²⁰F in the d5/2–s1/2 shell model with a Gaussian force, spin 2

²⁰F is modelled as one proton and three neutrons outside an inert ¹⁶O core, in the finite basis of the orbits 0d5/2 and 1s1/2 at ε = 0 and 0.9 MeV. They interact only through the force v exp(−r₁₂²/(0.6 b)²), for oscillator orbitals of length b, with v = −72, −48, 0 and 0 MeV in triplet-even, singlet-even, triplet-odd and singlet-odd states. Bound E, the lowest of the 14 levels with spin I = 2.

Bounds are rounded outwards (lower ones down, upper ones up). Gaps come from the printed numbers, and each set of other percentages is rounded to sum to 100%, counting any unlisted rest.

Diagonal elements of the interaction V, in MeV:
d5/2–d5/2, J = 0…5: −1.64, −1.37, −0.44, −0.88, −0.22, −1.63
d5/2–s1/2, J = 2, 3: −0.57, −1.43 (T = 0) and −0.57, 0 (T = 1)
s1/2–s1/2, J = 0, 1: −1.35, −2.02
Between J = 0 pairs in d5/2, s1/2, V ≈ [−1.64, −0.53; −0.53, −1.35].

Average over all determinants of protons (d5/2)¹, neutrons (d5/2)³. Pair counts times means of the unrounded V, isospin 0 then 1, are 1.75·(−1.344) + 4.25·(−0.385) for d5/2–d5/2. With Σε = 0, this centroid, taken without regard to spin, is −3.99.

H is the sum over 6 pairs of V + (ε₁ + ε₂)/3, whose lowest eigenvalues, with their (J, T), are at least −1.938 (1, 0), −1.888 (0, 1), −1.736 (3, 0) and −1.635 (5, 0). So E ≥ 6·(−1.938) ≥ −11.63. By Yang's bound one pair state holds at most 4·14/(2·16) = 7/4 pairs, so filling the multiplets gives E ≥ (21/4)·(−1.938) + (3/4)·(−1.888) ≥ −11.60.

Minimizing ⟨H⟩ over two-body density matrices that obey necessary conditions gives a lower bound. Coupled to good angular momentum, the matrix has 16 entries, with ⟨I²⟩ = 6 (which fixes the spin only on average) and ⟨T²⟩ ≥ 2. D, Q and G require ⟨O†O⟩ ≥ 0 for O = aa, a†a† and a†a, and T1 and T2 require ⟨O†O + OO†⟩ ≥ 0 for a†a†a† and a†a†a, in blocks labelled by the rank and isospin of O. Where a row's optimum clearly violates a block not yet imposed, one is named. The last row gives up isospin averaging, to fix exactly Z = 1 valence proton.
conditions | blocks, largest size | E ≥ | gap | violated eigenvalue | time
D | 8, 2 | −10.55 | 257% | G(1, 0): −0.50 | 8 ms
DQ | 16, 2 | −10.55 | 257% | G(1, 0): −0.50 | 10 ms
DG | 20, 3 | −7.83 | 109% | T2(5/2, 1/2): −0.053 | 20 ms
DQG | 28, 3 | −7.83 | 109% | T2(5/2, 1/2): −0.053 | 20 ms
+T1 | 40, 6 | −7.83 | 109% | T2(5/2, 1/2): −0.053 | 30 ms
+T2 | 55, 18 | −7.32 | 81% | – | 60 ms
+sharp Z | 62, 36 | −6.67 | 46% | – | 0.2 s
From above, diagonalization (51 states, 7 ms) gives −5.83. So −6.67 ≤ E ≤ −5.83 MeV, with the lower bound from the +sharp Z row, whose own certificate isn't printed. Gaps to that upper bound are shares of 1.84 MeV, the trial state's gain below the centroid.

In the trial state, the DQG certificate's squares make up its gap of 2.00 MeV (G 77%, D 23%). Of its 12 G blocks, these matter most. Listed, from unrounded values, are the lowest eigenvalue at the DQ optimum, the MeV lost if the block is dropped, its squares' value in the trial state, and the main transitions in its leading square.
block | eigenvalue | loss | value | transitions
(1, 0) | −0.50 | 0.62 | 0.09 | 96% s1/2→s1/2
(3, 0) | −0.31 | 0.30 | 0.77 | 55% d5/2→d5/2, 28% s1/2→d5/2, 17% d5/2→s1/2
(5, 0) | −0.17 | 0.24 | 0.50 | 100% d5/2→d5/2
(2, 0) | −0.31 | 0.16 | 0.18 | 60% s1/2→d5/2, 40% d5/2→s1/2

The orbits' occupations (uncertified), and the number of pairs in the fullest J = 0 isotriplet:
optimum | d5/2 | s1/2 | pairs
DQ | 3.00 | 1.00 | 4.00
DQG | 3.33 | 0.67 | 1.94
+T1 | 3.33 | 0.67 | 1.94
+T2 | 3.49 | 0.51 | 1.62
diagonalization | 3.68 | 0.32 | 0.74

With ⟨H⟩ ≤ −5.83 added, the last rung proves that the lowest state has, on average, 2.04 to 3.98 nucleons in d5/2 and 0.02 to 1.96 in s1/2.